Ising model on the strained honeycomb lattice, with J₁, J₂, J₄, W₁, W₂ and h

The infinite strained honeycomb lattice has sites (0,0), (0,2), repeated with periods (1,3) and (−1,3), with metric R² = 4x² + y². Each site has a spin σ = ±1, and H = Σ J σᵢσⱼ + Σ W σᵢσⱼσₖ − Σ h σᵢ, counting each pair once, with couplings labelled by symmetry class. W₁ acts on every image of the triangle (1,−1), (0,0), (0,2) (2 per site). W₂ acts on every image of the triangle (1,−1), (0,0), (2,0) (1 per site).

class | R² | example | pairs per site
1 | 4 | (0,0) to (0,2) | 1/2
2 | 5 | (1,−1) to (0,0) | 1
4 | 16 | (0,0) to (2,0) | 1

Bound the ground-state energy per site, E₀, for (J₁, J₂, J₄, W₁, W₂, h) = (−5, 2, 1, 1, −1, 3), (6, 1, −5, −3, −1, 1) and (3, 1, 1, −1, −1, 1).

With spatial averages M = ⟨σ⟩, C = ⟨σᵢσⱼ⟩ and T = ⟨σᵢσⱼσₖ⟩, the energy per site is E = (1/2)J₁C₁ + J₂C₂ + J₄C₄ + 2W₁T₁ + W₂T₂ − hM. An inequality that holds in every state of a small cluster can be averaged over all the cluster's symmetry images. That makes it a linear constraint on these moments in any configuration, periodic or not. Below, a, b, c, … are the values on a cluster's sites, in order, and brackets give the classes of their pairs. Each step adds a constraint that the last optimum violates, and minimizes E again. The steps were picked from a wider search, with the final certificate known.

For (−5, 2, 1, 1, −1, 3), E = −3M − (5/2)C₁ + 2C₂ + C₄ + 2T₁ − T₂. Term by term, E ≥ −23/2 at the moments (M, C₁, C₂, C₄, T₁, T₂) = (1, 1, −1, −1, −1, 1).
On the pair a (1,−1), b (0,0) [in class 2], L₁ = ⟨(1−a)(1−b)⟩ = 1 − 2M + C₂ ≥ 0. It was −2 at the last optimum; now linear programming gives E ≥ −17/2 at (0, 1, −1, −1, −1, 1).
On the triangle a (1,−1), b (0,0), c (2,0) [ab, ac in class 2; bc in 4], ⟨(a+b+c)²⟩ = 3 + 4C₂ + 2C₄ ≥ 1, as the sum is odd, so L₂ = 1 + 2C₂ + C₄ ≥ 0. It was −2; now E ≥ −8 at (1/2, 1, 0, −1, −1, 1).
On (0,0), (2,0) [in class 4], L₃ = ⟨(1−a)(1−b)⟩ = 1 − 2M + C₄ ≥ 0. It was −1; now E ≥ −15/2 at (1/3, 1, −1/3, −1/3, −1, 1).
On (1,−1), (0,0), (0,2) [bc in class 1; abc in T₁], ⟨(1−a)(1−b)(1+c) + (1−a)(1+b)(1−c)⟩ = 2 − 2M − 2C₁ + 2T₁, so L₄ = 1 − M − C₁ + T₁ ≥ 0. It was −4/3; now E ≥ −29/6 at (1/3, 1, −1/3, −1/3, 1/3, 1).
On (1,−1), (0,0), (2,0) [ab, ac in 2; bc in 4; abc in T₂], L₅ = ⟨(1−a)(1−b)(1−c)⟩ = 1 − 3M + 2C₂ + C₄ − T₂ ≥ 0. It was −2; now E ≥ −25/6 at (−1/3, 1, −1, 1, −1/3, 1).
The certificate is E + 25/6 = (2/3)L₂ + 2L₄ + (1/3)L₅ + (1/2)(1 − C₁) + (2/3)(1 − T₂), in which no term is negative. From above, a search of periodic cells suggests σ = +1 only where x ≡ 0 mod 3 (6-site cell). Per cell 0 of 3, 4 of 6 and 4 of 6 pairs are antiparallel, and the moments are (−1/3, 1, −1/3, −1/3, −1/3, 1), so E₀ = −25/6.
Relative to the ordering energy (a uniformly random configuration’s energy minus this one’s), 25/6, the gap went 176%, 104%, 92%, 80%, 16%, 0, and dropping one constraint reopens it to 32% (L₂), 32% (L₄) or 16% (L₅). The simpler choice of σ = −1 only where 3x − y ≡ 0, 10 mod 12 (4-site cell) has moments (0, 1, 0, −1, 0, 0), so the certificate's nonzero term is 1 − T₂ = 1, and it lies (2/3)·1 = 2/3 above the lower bound.

For (6, 1, −5, −3, −1, 1), E = −M + 3C₁ + C₂ − 5C₄ − 6T₁ − T₂. With L₁ to L₅, E ≥ −47/3 at (−1/3, −1, −1, 1, 1, 1).
On (1,−1), (0,0), (0,2) [ab in class 2; abc in T₁], ⟨(1−a)(1−b)(1−c) + (1+a)(1+b)(1−c)⟩ = 2 − 2M + 2C₂ − 2T₁, so L₆ = 1 − M + C₂ − T₁ ≥ 0. It was −2/3; now E ≥ −15 at (1, −1, 1, 1, 1, 1).
On (0,0), (0,2) [in class 1], L₇ = ⟨(1−a)(1−b)⟩ = 1 − 2M + C₁ ≥ 0. It was −2, but (0, −1, 0, 1, 1, 1) still reaches −15.
On (1,−1), (0,0), (2,0) [bc in class 4; abc in T₂], ⟨(1+a)(1−b)(1+c) + (1+a)(1+b)(1−c)⟩ = 2 + 2M − 2C₄ − 2T₂, so L₈ = 1 + M − C₄ − T₂ ≥ 0. It was −1; now E ≥ −14 at (0, −1, 0, 1, 1, 0).
On the sites of L₄, ⟨(1−a)(1−b)(1−c) + (1−a)(1+b)(1+c)⟩ = 2 − 2M + 2C₁ − 2T₁, so L₉ = 1 − M + C₁ − T₁ ≥ 0. It was −1; now E ≥ −13 at (−1, −1, −1, 1, 1, −1).
On the sites of L₁, L₁₀ = ⟨(1+a)(1+b)⟩ = 1 + 2M + C₂ ≥ 0. It was −2; now E ≥ −35/3 at (−1/3, −1/3, −1/3, 1, 1, −1/3).
The certificate is E + 35/3 = (1/3)L₆ + L₈ + 3L₉ + (2/3)L₁₀ + 4(1 − C₄) + (8/3)(1 − T₁). Take σ = +1 only where y ≡ 0, 5 mod 9 (6-site cell). Per cell 2 of 3, 4 of 6 and 0 of 6 pairs are antiparallel, which matches the optimum, so E₀ = −35/3.
Relative to the ordering energy, 35/3, the gap went 34%, 29%, 29%, 20%, 11%, 0, and dropping one constraint reopens it to 2.9% (L₆), 11% (L₈), 20% (L₉) or 11% (L₁₀). For general couplings the multipliers are (4J₂ + 2h − J₁ − 2W₂)/6 on L₆, −W₂ on L₈, J₁/2 on L₉, (J₁ + 2J₂ + 2W₂ − 2h)/6 on L₁₀, W₂ − J₄ on (1 − C₄) and (W₂ − J₁ − 2J₂ − 6W₁ − h)/3 on (1 − T₁). Varying h alone, the proof holds for 0 ≤ h ≤ 3. Above 3 the structure is beaten by σ = +1 everywhere, with moments (1, 1, 1, 1, 1, 1).

For (3, 1, 1, −1, −1, 1), E = −M + (3/2)C₁ + C₂ + C₄ − 2T₁ − T₂. With L₁ to L₁₀, E ≥ −17/4 at (−1/2, −1/2, 0, −1, 1, 1).
On the sites of L₇, L₁₁ = ⟨(1+a)(1+b)⟩ = 1 + 2M + C₁ ≥ 0. It was −1/2; now E ≥ −25/6 at (−1/3, −1/3, 0, −1, 1, 1).
On a (−1,−1), b (1,−1), c (0,0), d (0,2), add these lines, whose means follow the arrows:
  2d + c − (a + b) → M
  2cd → 2C₁
  −(ac + bc) → −2C₂
  ab → C₄
  −2(acd + bcd) → −4T₁
  −abc → −T₂
Over 2⁴ states the least sum is −3, so L₁₂ = 3 + M + 2C₁ − 2C₂ + C₄ − 4T₁ − T₂ ≥ 0. It was −4; now E ≥ −29/10 at (−1/5, −3/5, −3/5, 1/5, 3/5, 3/5).
On a (−1,−3), b (1,−3), c (−1,−1), d (1,−1), e (−2,0), f (0,0), g (2,0), k (−2,2), l (0,2), m (2,2), o (−1,3), p (1,3), add:
  2f − (a + b + e + g) − 2(c + d + l + o + p) → −12M
  3(ac + bd) + 2(ek + fl + gm) → 12C₁
  2(ko + lo + lp + mp) + ce + cf + df + dg → 12C₂
  4op + 2(ef + fg + kl + lm) − 4ab → 8C₄
  ae + bg − (cl + dl) → 0, in a further class 3, with R² = 13
  2(fk + fm) − 2(ad + bc) → 0, in a further class 5, with R² = 20
  −(cfl + dfl) − 2(acf + bdf + cek + dgm) − 3(ace + bdg) − 4(flo + flp) → −24T₁
  −2(klo + lmp) → −4T₂
Over 2¹² states the least sum is −24, so L₁₃ = 6 − 3M + 3C₁ + 3C₂ + 2C₄ − 6T₁ − T₂ ≥ 0. It was −4/5; now E ≥ −39/14 at (−1/7, −5/7, −3/7, 1/7, 3/7, 5/7).
On a (−1,−3), b (1,−3), c (−1,−1), d (1,−1), e (−2,0), f (0,0), g (2,0), k (−2,2), l (0,2), m (2,2), o (−1,3), p (1,3), r (−1,5), s (1,5), add:
  2(a + b + r + s) − 2(c + d + o + p) − 4(e + g + k + m) − 5(f + l) → −26M
  6(ac + bd + fl + or + ps) + 3(ek + gm) → 36C₁
  ce + dg + ko + mp → 4C₂
  3(cd + op) + ef + fg + kl + lm − 4(ab + rs) → 2C₄
  −(cek + dgm + eko + gmp) − 3(cfl + dfl + flo + flp) − 4(ace + acf + bdf + bdg + kor + lor + lps + mps) → −48T₁
  −3(cef + dfg + klo + lmp) − 5(cdf + lop) → −22T₂
Over 2¹⁴ states the least sum is −54, so L₁₄ = 27 − 13M + 18C₁ + 2C₂ + C₄ − 24T₁ − 11T₂ ≥ 0. It was −20/7; now E ≥ −11/4 at (−1/4, −1/2, −1/2, 0, 1/2, 3/4).
The certificate is E + 11/4 = (1/32)L₂ + (31/64)L₅ + (13/32)L₁₁ + (7/32)L₁₂ + (1/8)L₁₃ + (1/64)L₁₄. Take σ = +1 only where 3x − 7y ≡ 0, 6, 22, 28, 30, 46 mod 48 (16-site cell). Per cell 6 of 8, 12 of 16 and 8 of 16 pairs are antiparallel, which matches the optimum, so E₀ = −11/4.
Relative to the ordering energy, 11/4, the gap went 55%, 52%, 5.5%, 1.3%, 0, and dropping one constraint reopens it to 14% (L₅), 4.9% (L₁₁), 17% (L₁₂), 1.3% (L₁₃) or 1.3% (L₁₄). Dropping just L₂ costs nothing. As C₂ = −1/2 + (19/16)L₂ − (19/32)L₅ − (9/16)L₁₁ − (3/16)L₁₂ − (1/4)L₁₃ + (3/32)L₁₄, any configuration within ε of E₀ has −1/2 − 2ε ≤ C₂ ≤ −1/2 + 38ε.

The searches whose results were kept took 3 s.